Rydberg blockade on a 21-site patch of the maple-leaf lattice, at detuning Δ = 1.5

21 atoms sit on a triangular grid of spacing 1 (dots are empty):
   .   .   1   .   .
 2   .   3   4   5   .
   6   7   8   9  10
11  12  13   .  14  15
   .  16   .  17  18
 .  19  20  21   .   .
A radius of 1.3 blockades 37 pairs. No such pair may be doubly excited. In units of half the Rabi frequency, H = −Σ σˣᵢ − Δk on the allowed configurations, where k counts excited atoms and Δ = 1.5. Bound the lowest energy E₀.

Bounds, including those on Hψ/ψ, ⟨k⟩ and the cliques' levels, are rounded outwards (lower ones down, upper ones up). Widths come from the printed bounds.

Keeping the blockade only inside the cliques {1,3,4}, {2}, {5,9,10}, {6,11,12}, {7,8,13}, {14,15,18}, {16,19,20}, {17,21} enlarges the space, which can only lower the energy. Each clique is then a superatom whose drive grows as √size, with lowest level −(1.5 + √(2.25 + 4×3))/2 > −2.638, −(1.5 + √(2.25 + 4×2))/2 > −2.351 and −(1.5 + √(2.25 + 4×1))/2 = −2, so E₀ ≥ −6×2.638 − 2.351 − 2 = −20.179.

Off-diagonal elements are ≤ 0, so E₀ ≥ min Hψ/ψ for any ψ > 0 (Barta). The N(k) configurations with k excitations leave at most F(k) atoms free to be excited. Take ψ = 0.88ᵏ. Then Hψ/ψ (last column) is lowest for an excited set that leaves the most free:
k | N | such a set | its free atoms | F | −k/0.88 − 1.5k − 0.88F ≥
0 | 1 | {} | {1…21} | 21 | −18.48
1 | 21 | {2} | {1,3,4,5,7…21} | 19 | −19.36
2 | 173 | {2,11} | {1,3,4,5,7,8,9,10,13…21} | 17 | −20.24
3 | 720 | {1,2,11} | {5,7,8,9,10,13…21} | 14 | −20.23
4 | 1632 | {2,11,19,21} | {1,3,4,5,7,8,9,10,13,14,15,18} | 12 | −21.11
5 | 2038 | {1,2,11,19,21} | {5,7,8,9,10,13,14,15,18} | 9 | −21.11
6 | 1366 | {1,2,5,11,15,17} | {7,8,13,16,19,20} | 6 | −21.1
7 | 453 | {1,2,5,7,11,15,17} | {16,19,20} | 3 | −21.1
8 | 58 | {1,2,5,7,11,14,16,21} | {} | 0 | −21.1
So this ψ gives E₀ ≥ −21.11. From above, ψ = 1.3ᵏ weights the rows by N×1.69ᵏ ≈ 1, 35.5, 494, 3475, 13,313, 28,096, 31,825, 17,836, 3859. The unrounded weights give ⟨k⟩ ≥ 5.577, so E₀ ≤ −(1.5 + 2/1.3)⟨k⟩ ≤ −16.94.

Now let ψ be any function of k. Barta gives E₀ ≥ −21.05 if every ratio r(k) = ψ(k+1)/ψ(k) has F(k)r(k) ≤ 21.05 − 1.5k − k/r(k−1). Rounding each down:
  r(0) = 21.05/21 → 1.0023
  r(1) = (21.05 − 1.5 − 1/1.0023)/19 → 0.9764
  r(2) = (21.05 − 3 − 2/0.9764)/17 → 0.9412
  r(3) = (21.05 − 4.5 − 3/0.9412)/14 → 0.9544
  r(4) = (21.05 − 6 − 4/0.9544)/12 → 0.9049
  r(5) = (21.05 − 7.5 − 5/0.9049)/9 → 0.8916
  r(6) = (21.05 − 9 − 6/0.8916)/6 → 0.8867
  r(7) = (21.05 − 10.5 − 7/0.8867)/3 → 0.8851
and finally 21.05 − 12 − 8/0.8851 ≈ 0.011 ≥ 0. This is a tridiagonal eigenproblem with squared off-diagonals (k+1)F(k) = 21, 38, 51, 56, 60, 54, 42, 24. Rayleigh's upper bound replaces F(k) by its mean (k+1)N(k+1)/N(k), giving 21, 2²×173/21 ≈ 33.0, 3²×720/173 ≈ 37.5, 4²×1632/720 ≈ 36.3, 5²×2038/1632 ≈ 31.2, 6²×1366/2038 ≈ 24.1, 7²×453/1366 ≈ 16.2, 8²×58/453 ≈ 8.19.

Barta's and Rayleigh's bounds, each optimized separately, with parameters counted after symmetry and widths relative to the 6.0684 that driving provably gains below −12:
  ψ(k), from the two tridiagonal eigenvalues (8 parameters): [−21.0491, −17.0194], 66%
  a factor per excited atom (21 parameters, 0.2 s): [−19.9362, −17.9563], 33%
  × a function of k (28 parameters, 0.2 s): [−19.5888, −17.9616], 27%
  × a factor per free atom (45 parameters, 4 s): [−18.5316, −18.0535], 7.9%
  × pair factors at distance 2 in the blockade graph (82 parameters, 6 s): [−18.4331, −18.0562], 6.2%
  eigenvector (all 6462 configurations): [−18.0685, −18.0684]

Eigenvectors also give E₀ ≥ −16.6564 at Δ = 1.25 and −19.559 at 1.75. By concavity in Δ, the ground state's ⟨k⟩ lies between 4(18.0684 − 16.6564) = 5.648 and 4(19.559 − 18.0684) = 5.9624.